Sums of squares for a spin-½ chain with XYY, XZ and YY terms

Each site n ∈ ℤ has a spin ½, with Pauli matrices Xₙ, Yₙ, Zₙ, and

H = Σₙ [−XₙYₙ₊₁Yₙ₊₂ − 0.5 XₙZₙ₊₁ + YₙYₙ₊₁].

Bound the ground-state energy per site, e, by writing H as a constant plus squares.

Bounds are rounded outwards (lower ones down, upper ones up), but values after ≈ are rounded to the nearest. Gaps come from the printed numbers.

Term by term, e ≥ −2.5. Anticommuting terms do better: (−0.5X₁Z₂ − X₂Y₃Y₄ + Y₂Y₃)² = 2.25, so e ≥ −1.5.

A square A†A has a nonnegative mean, and a Pauli string's lies in [−1, 1]. Write ≃ for equality once summed over translates.
A = 12 + 9Y₂Y₃ − 4X₃Z₄ − 2X₁Y₂Y₃ − 4X₂Y₃Y₄ − 5X₃Y₄Y₅ has A†A = 286 − 36X₁ + 216Y₂Y₃ − 96X₃Z₄ − 48X₁Y₂Y₃ − 96X₂Y₃Y₄ + 32X₂Z₃X₄ − 120X₃Y₄Y₅ ≃ 286 − 36X₁ − 96X₁Z₂ + 216Y₁Y₂ − 264X₁Y₂Y₃ + 32X₁Z₂X₃.
B = 9 + 3X₃ − 4X₁Z₂ + 7Y₂Y₃ − 2X₁Y₂Y₃ − 3X₂Y₃Y₄ has B†B = 168 − 28X₁ + 54X₃ − 72X₁Z₂ + 126Y₂Y₃ − 36X₁Y₂Y₃ − 24X₁Z₂X₃ − 54X₂Y₃Y₄ ≃ 168 + 26X₁ − 72X₁Z₂ + 126Y₁Y₂ − 90X₁Y₂Y₃ − 24X₁Z₂X₃.
The summand of H is then ≃ (1/384) A†A + (1/288) B†B − 85/64 + (1/288) X₁, so e ≥ −85/64 − 1/288 = −767/576 ≈ −1.3316.

Matrix-product states of bond dimension χ give e ≤ −1.190 (χ = 2), −1.239 (χ = 4) and −1.2443 (χ = 8 to 32). From its unrounded means, the best has ⟨A†A⟩ = 15.47 and ⟨B†B⟩ = 12.84. With their weights these contribute 0.0403 + 0.0446 = 0.0849 to its excess of about 0.0873 over −767/576, and the leftover strings the rest. The best product state found has −1.1905, which puts the correlation energy at about 0.0538. Gaps to −1.2443 below are fractions of that.

A semidefinite program finds the best squares built from all strings, of limited length, in a window of sites, with leftover terms of H bounded by their size:

most factors | most sites spanned | window | strings | e ≥ | gap | time
1 | 1 | 4 | 13 | −2.5 | 23× | 0.02 s
1 | 1 | 12 | 37 | −2.5 | 23× | 0.02 s
2 | 2 | 4 | 40 | −1.317 | 135% | 0.03 s
2 | 2 | 10 | 112 | −1.297 | 98% | 0.3 s
2 | 3 | 6 | 100 | −1.261 | 31% | 0.2 s
3 | 3 | 4 | 112 | −1.300 | 104% | 0.1 s
3 | 3 | 6 | 208 | −1.2502 | 11% | 2 s
2 | 3 | 10 | 184 | −1.258 | 25% | 2 s

So −1.2502 ≤ e ≤ −1.2443. The lower bound comes from the row (3, 3, 6), by a separate certificate that is not printed. The row (2, 3, 6) falls from −1.261 to −1.268 when the squares may not use XₙYₙ₊₁ anywhere, −1.268 without Yₙ, −1.266 without Zₙ, −1.266 without YₙYₙ₊₁, −1.265 without Xₙ, −1.265 without YₙYₙ₊₂, −1.264 without YₙZₙ₊₁ and −1.263 without ZₙYₙ₊₁. Other strings, which it uses no more than these, were not tested.

uncertified mean | best row's optimum | trial state
XₙYₙ₊₁Yₙ₊₂ | 0.318 | 0.317
XₙZₙ₊₁ | 0.207 | 0.175
YₙYₙ₊₁ | −0.829 | −0.840
Xₙ | −0.299 | −0.312
XₙZₙ₊₁Xₙ₊₂ | 0.013 | 0.005